Sum-rule bounds on the polarizability of LiNC

LiNC is linear, in the order Li–N–C along z. It has Li–N = 1.75 Å and N–C = 1.18 Å. Ĥ is the Coulomb Hamiltonian of 8 electrons (8 more are frozen) in 8 orbitals: 5σ² 1π⁴ 6σ² of Hartree–Fock (RHF) in aug-cc-pVDZ, and the 4 virtual combinations spanning their coupled response to an electric field along z. Its rounded integrals define a finite-basis problem, not the continuum one. Energies are in Eh, with totals counted from E(RHF) = −99.799 Eh. The Fock levels are 5σ −0.604 (77% on N), 1π −0.413 (64% on N), 6σ −0.400 (85% on C), v₁ 0.165 (48% on C), v₂ 0.283 and v₃ 0.416. Percentages are uncertified weights of orbitals on atoms and, below, of vectors in excitations i → a of the RHF determinant (only the largest are listed).

ψ is the lowest of 492 ¹A₁ states (in C₂v). An excited state n, at ω above it, has strength s = |⟨n|Z|ψ⟩|², where Z sums the electrons' coordinates. Bound α_zz = 2Σs/ω in atomic units, from the sums m_k = Σsωᵏ, which are expectation values in ψ, and a sharp floor under ω. Bounds are rounded outwards. Widths are taken from the printed bounds; other table entries, intermediate steps and diagnostics use unrounded values.

Z takes ψ into 491 excited ¹A₁ states, as 60% 1π → v₁, 25% 6σ → v₂ and 6.4% 5σ → v₃. The lowest (97% 1π → v₁) has ω ≥ Δ = 0.290. Both ψ and Δ come from an untimed diagonalization, and are then verified. The sums are m₀ = 6.19407, m₁ = 2.67598, m₂ = 1.25032 and m₃ = 0.682224. Putting every ω at Δ gives Unsöld's α_zz ≤ 2m₀/Δ = 12.388/0.290 ≈ 42.8. The mean is a₁ = m₁/m₀ = 0.43202, so by convexity α_zz ≥ 12.388/0.43202 ≈ 28.6. With the variance b₁² = m₂/m₀ − a₁² ≈ 0.01521, the worst case is a 2×2 matrix with elements a₁, b₁ and a* that has one level at Δ. That needs a* = 0.290 + 0.01521/(0.43202 − 0.290) ≈ 0.3971, so α_zz ≤ 12.388/(0.43202 − 0.01521/0.3971) ≈ 31.5. From m₃ the true element is a₂ ≈ 1.075, and 12.388/(0.43202 − 0.01521/1.075) ≈ 29.64 is a lower bound again. In general the sums through m_2k fix k Lanczos steps, and α_zz = 2m₀/(a₁ − b₁²/(a₂ − b₂²/…)). As the derivatives of 1/ω alternate in sign, this is too low when cut off after a_k (Gauss), and too high when closed by the a* that puts a pole at Δ (Radau):
k | a_k | b_k | a* | α_zz ≥ | ≤ | width/middle
1 | 0.4320 | 0.1233 | 0.3971 | 28.6 | 31.5 | 9.7%
2 | 1.075 | 0.3264 | 0.4470 | 29.64 | 29.94 | 1.0%
3 | 1.379 | 0.5847 | 0.6568 | 29.723 | 29.777 | 0.18%
4 | 1.856 | 0.7364 | 0.7423 | 29.736 | 29.748 | 0.040%
5 | 2.298 | 1.044 | 0.9900 | 29.7387 | 29.7418 | 0.010%

The 5 steps take 1 ms. At k = 2, Gauss puts the rounded strengths 5.989 at 0.409 and 0.205 at 1.098, and Radau 0.769 at 0.290, 5.301 at 0.434 and 0.123 at 1.230. The uncertified spectrum's main lines are 4.82 at 0.399 (63% 6σ → v₂), 0.942 at 0.421 (62% 1π → v₁) and 0.156 at 0.620 (84% 5σ → v₂). Radau's pole at Δ gives 18% of its bound, but that level is dark. The upper side has 67% of the unrounded slack. The oscillator strengths sum to 2m₁ = 5.35, against 8 active electrons.

For comparison, coupled Hartree–Fock with all electrons and all of aug-cc-pVDZ gives α_zz = 28.9 (uncertified). At a frequency ν < 0.290, 2/ω becomes 1/(ω − ν) + 1/(ω + ν). At k = 5, the ν² coefficient of α_zz lies in [178.75, 179.11], and α_zz(ν) in:
ν | k = 1 | k = 2 | k = 5
0.087 | [29.8, 33.7] | [31.03, 31.49] | [31.1575, 31.1640]
0.17 | [33.9, 42.6] | [35.7, 37.2] | [36.016, 36.050]
0.26 | [44.9, 110.7] | [49.4, 65.4] | [50.39, 51.08]

Changing N–C from 1.18 Å, with new orbitals:
N–C | Δ | m₀ | a₁ | b₁ | α_zz at k = 1 | at k = 5
1.00 Å | 0.374 | 5.521 | 0.4835 | 0.137 | [22.8, 24.6] | [24.0023, 24.0081]
1.40 Å | 0.224 | 7.138 | 0.3875 | 0.127 | [36.8, 42.3] | [38.612, 38.630]
1.60 Å | 0.183 | 8.054 | 0.3617 | 0.143 | [44.5, 55.1] | [48.041, 48.093]

So α_zz rises at each step from 1.00 Å to 1.60 Å.